The order of the low levels of Be₂H⁷⁺ (line with spacings R and 3R/2, R = 0.8 bohr)

Two electrons move in the continuum around fixed nuclei: Be(1), H and Be(2) lie on a line in that order, with spacings R and 3R/2, where R = 0.8. In atomic units Ĥ = h₁ + h₂ + 1/r₁₂, with h = −∇²/2 − 4/r_Be(1) − 1/r_H − 4/r_Be(2). Energies omit the nuclear repulsion, 4/0.8 + 4/1.2 + 16/2 ≈ 16.333. The point group is C∞v, of whose rotations about the z axis only multiples of 45° are used to sort the states. Levels are numbered 1¹Σ⁺, 2¹Σ⁺, … in each sector. How much of their order can be proved?

Bounds are rounded outwards (lower ones down, upper ones up). Gaps come from the printed numbers.

The states of h below −2.65 are counted by the eigenvalues above 1 of its Birman–Schwinger kernel. Expanding that in 1518 Sturmians, with a bound on the rest, shows that eigenvalue number 18 is at most 0.953, so there are only 17: 7×σ + 4×π + δ. Gaussian orbitals |i⟩ approximate those, and 5×σ + 3×π + δ more allow for correlation. Bounds on their residuals prove h ≥ Σ eᵢ|i⟩⟨i| − 2.65(1 − P), where P projects on all 30. These are the main ones used below, with their radius about the centre of charge, their mean inverse distance from each kind of centre (which shows where they sit) and their e:

orbital | √⟨r²⟩ | ⟨1/r_Be(1)⟩ | ⟨1/r_H⟩ | ⟨1/r_Be(2)⟩ | e
1σ | 1.02 | 3.90 | 1.33 | 0.55 | −11.317
2σ | 1.08 | 0.56 | 0.86 | 3.93 | −10.860
3σ | 0.851 | 1.22 | 1.88 | 1.02 | −6.430
1π | 1.25 | 0.90 | 0.99 | 0.75 | −5.089

Without repulsion a configuration has its bare energy, the sum of its e. A state with an electron outside P is only known to lie above −11.317 − 2.65 = −13.967, a ceiling on every bound from these orbitals. Bazley's projection restores part of the repulsion: by Cauchy–Schwarz, 1/r₁₂ is at least the operator that is (Q r₁₂ Q)⁻¹ on a set Q of configurations and 0 elsewhere, so that replacement lowers every level. Here Q holds all 900 products, and the true Ĥ in the same space gives upper bounds (31 s). Each gap is relative to the level's distance below the one-electron ion at −11.314.

level | leading configuration (uncertified) | its bare energy | lower | upper | gap
1¹Σ⁺ | 1σ 2σ 93% | −11.317 − 10.860 = −22.177 | −21.663 | −21.656 | 0.068%
1³Σ⁺ | 1σ 2σ over 99% | −11.317 − 10.860 = −22.177 | −21.655 | −21.648 | 0.068%
2¹Σ⁺ | (1σ)² 93% | −11.317 − 11.317 = −22.634 | −20.513 | −20.289 | 2.5%
3¹Σ⁺ | (2σ)² 96% | −10.860 − 10.860 = −21.720 | −19.629 | −19.401 | 2.8%
2³Σ⁺ | 1σ 3σ 98% | −11.317 − 6.430 = −17.747 | −16.831 | −16.811 | 0.36%
4¹Σ⁺ | 1σ 3σ 96% | −11.317 − 6.430 = −17.747 | −16.646 | −16.571 | 1.4%
3³Σ⁺ | 2σ 3σ 99% | −10.860 − 6.430 = −17.290 | −16.470 | −16.454 | 0.31%
5¹Σ⁺ | 2σ 3σ 96% | −10.860 − 6.430 = −17.290 | −16.353 | −16.298 | 1.1%
1³Π | 1σ 1π 91% | −11.317 − 5.089 = −16.406 | −15.661 | −15.650 | 0.25%
1¹Π | 1σ 1π 87% | −11.317 − 5.089 = −16.406 | −15.627 | −15.610 | 0.40%
2³Π | 2σ 1π 93% | −10.860 − 5.089 = −15.949 | −15.300 | −15.292 | 0.20%
2¹Π | 2σ 1π 91% | −10.860 − 5.089 = −15.949 | −15.289 | −15.278 | 0.28%

The same calculation puts every other level at −14.990 or above, so exactly 5·1 + 2·2 + 3·3 + 2·6 = 30 states lie lower, counting each level's spin and spatial degeneracy. The proved order is 1¹Σ⁺ < 1³Σ⁺ < 2¹Σ⁺ < 3¹Σ⁺ < 2³Σ⁺ < 4¹Σ⁺ < 3³Σ⁺ < 5¹Σ⁺ < 1³Π < 1¹Π < 2³Π < 2¹Π. Repulsion puts 1³Σ⁺ below 2¹Σ⁺, although 1σ 2σ starts 0.457 above (1σ)².

Separate Temple–Lehmann bounds with correlated Gaussians, listed only where they beat Bazley's and at least halve the gap, narrow 1¹Σ⁺ to [−21.656611, −21.656538], 1³Σ⁺ to [−21.6492289, −21.6492079], 2¹Σ⁺ to [−20.30273, −20.30258] and 3¹Σ⁺ to [−19.41649, −19.41631].

Where one configuration makes up at least half of both a triplet and a singlet of the same symmetry, the best of these enclosures test Hund's rule. The means are those of the pure configuration in each spin:

configuration | levels | ⟨r₁₂⟩ | ⟨1/r₁₂⟩ | singlet − triplet | lower level
1σ 2σ | 1³Σ⁺, 1¹Σ⁺ | 1.98, 1.91 | 0.525, 0.626 | [−0.0074031, −0.0073091] | singlet
1σ 3σ | 2³Σ⁺, 4¹Σ⁺ | 1.22, 1.13 | 0.963, 1.24 | [0.165, 0.260] | triplet
2σ 3σ | 3³Σ⁺, 5¹Σ⁺ | 1.36, 1.29 | 0.855, 1.03 | [0.101, 0.172] | triplet
1σ 1π | 1³Π, 1¹Π | 1.44, 1.39 | 0.839, 0.948 | [0.023, 0.051] | triplet
2σ 1π | 2³Π, 2¹Π | 1.64, 1.62 | 0.720, 0.776 | [0.003, 0.022] | triplet